13 particles with the Coulomb repulsion 1/r in a periodic 3D cell

13 identical classical particles lie in a periodic cell of volume 13, which is a right prism over a 60° rhombus, with c/a = √(8/3). They and their images interact by v(r) = 1/r, in a uniform neutralizing background. Enclose e₀, the least value of the energy per particle e.

Bounds, including those on the frustration, are rounded outwards (lower ones down, upper ones up). Gaps come from the printed bounds.

The edges are 2.095, 2.095, 3.421, and the wave exp(2πik·x) with indices (n₁ n₂ n₃) has k² = q/105.317, where q = 32n₁² + 32n₂² + 9n₃² − 32n₁n₂. Take Ewald's split v = s + w with s = erfc(√π r)/r, and let a hat denote the Fourier transform. Then e = b + ½ Σ s(r) + ½ Σ m ŵ(k). The first sum is over a particle's partners and images, averaged over particles, and the second over k ≠ 0, with m = |Σ exp(2πik·x)|²/169. The constant is b = [−ŝ(0) − w(0)]/2 = −1.5. Both sums are nonnegative, and a particle's own images give 2.17×10⁻⁷, so e₀ ≥ −1.5000.

A Bravais lattice fits if its reciprocal basis has integer indices with determinant ±13. The best found are:
basis | q | first three r (partners) | ½ Σ s | ½ Σ m ŵ | e, at most
(1 −1 −1) (1 0 3) (1 2 −2) | 105, 113, 132 | 1.015 (2), 1.04 (2), 1.081 (2) | 0.031543 | 0.035469 | −1.43298
(1 2 0) (1 −1 −2) (1 0 3) | 96, 132, 113 | 0.967 (2), 0.989 (2), 1.158 (4) | 0.036845 | 0.041064 | −1.4220
(1 −1 0) (1 0 3) (2 2 −1) | 96, 113, 137 | 0.878 (2), 1.089 (2), 1.18 (4) | 0.0441 | 0.0451 | −1.4108
(1 −1 0) (2 1 −1) (1 0 4) | 96, 105, 176 | 0.837 (2), 1.147 (2), 1.245 (4) | 0.05193 | 0.05023 | −1.3978
The best of 304 numerical descents is lower by 0.00249. A particle's nearest partners average 1.69 at 0.98–1.00, 0.31 at 1.03, 0.31 at 1.05, 1.54 at 1.07–1.08, 1.54 at 1.10–1.12 and 3.38 at 1.13–1.18, and its verified energy gives e₀ ≤ −1.43547.

Following Delsarte and Yudin, move a function g(x) = Σ g_k cos(2πk·x)/13 from the first sum to the second. Both stay nonnegative if g lies below s summed over images and g_k ≥ −ŵ(k), and the bound rises by [g₀ − g(0)]/2. Linear programs find g, and Taylor bounds on boxes prove the inequality. Gaps are relative to the 0.0645 between b and the upper bound. Unused waves have g_k = 0, so their ½ Σ m ŵ is dropped, which is listed for the best trial on the same scale. The relaxed (dual) optimum can give an unused wave an impossible m ≤ −0.002, and the first with k² < 5.5 is named.
q up to | waves | lower bound | gap | dropped | violated | seconds
36 | 10 | −1.4946 | 92% | 53% | m(1 1 1) = −0.27 | 0.3
68 | 34 | −1.4772 | 65% | 51% | m(0 0 3) = −0.39 | 0.3
128 | 72 | −1.4690 | 52% | 21% | m(2 1 3) = −0.027 | 0.4
257 | 208 | −1.44432 | 14% | 0.13% | m(2 2 4) = −0.15 | 0.4
384 | 378 | −1.44367 | 13% | under 0.1% | m(4 3 0) = −0.041 | 0.8
513 | 590 | −1.44365 | 13% | under 0.1% | m(2 1 7) = −0.042 | 0.8
So −1.44365 ≤ e₀ ≤ −1.43547.

Some waves of the best certificate, with m averaged over those related by symmetry (uncertified; 0 means zero within the solvers' tolerance):
indices | number | q | k | ŵ | ŵ + g_k | m, relaxed | m, trial
(0 0 1) | 2 | 9 | 0.292 | 2.85 | 2.86 | 0 | 2×10⁻⁶
(1 1 0) | 6 | 32 | 0.551 | 0.403 | 0.387 | 0 | 4×10⁻⁵
(0 0 2) | 2 | 36 | 0.585 | 0.318 | 0.299 | 0 | 0.0001
(1 1 1) | 12 | 41 | 0.624 | 0.241 | 0.218 | 0 | 0.0002
(1 1 2) | 12 | 68 | 0.804 | 0.0648 | 0.0416 | 0 | 0.0028
(0 0 3) | 2 | 81 | 0.877 | 0.0369 | 0.0155 | 0 | 0.0021
(2 1 0) | 6 | 96 | 0.955 | 0.0199 | 0.0047 | 0 | 0.0063
(2 1 1) | 12 | 105 | 0.998 | 0.0139 | 0.0022 | 0 | 0.042
(1 1 3) | 12 | 113 | 1.036 | 0.0102 | 0 | 0.10 | 0.21
(2 2 0) | 6 | 128 | 1.102 | 0.00575 | 0 | 0.14 | 0.12
(2 1 2) | 12 | 132 | 1.120 | 0.00495 | 0 | 0.39 | 0.15
(2 2 1) | 12 | 137 | 1.141 | 0.00411 | 0 | 0.25 | 0.30
(0 0 4) | 2 | 144 | 1.169 | 0.00317 | 0 | 0.62 | 0.0028
(2 2 2) | 12 | 164 | 1.248 | 0.00153 | 0 | 0.077 | 0.052
(1 1 4) | 12 | 176 | 1.293 | 0.000999 | 0 | 0.045 | 0.11
(2 1 3) | 12 | 177 | 1.296 | 0.000965 | 0 | 0.039 | 0.046
Over all waves, and from unrounded values, the trial's ½ Σ (ŵ + g_k) m is 28% of the gap, with 8% from (1 1 2), and its pairs' s − g is the rest.

The infinite bcc crystal has e = −1.44423. This cell provably frustrates it, by between 0.00058 and 0.0088 per particle.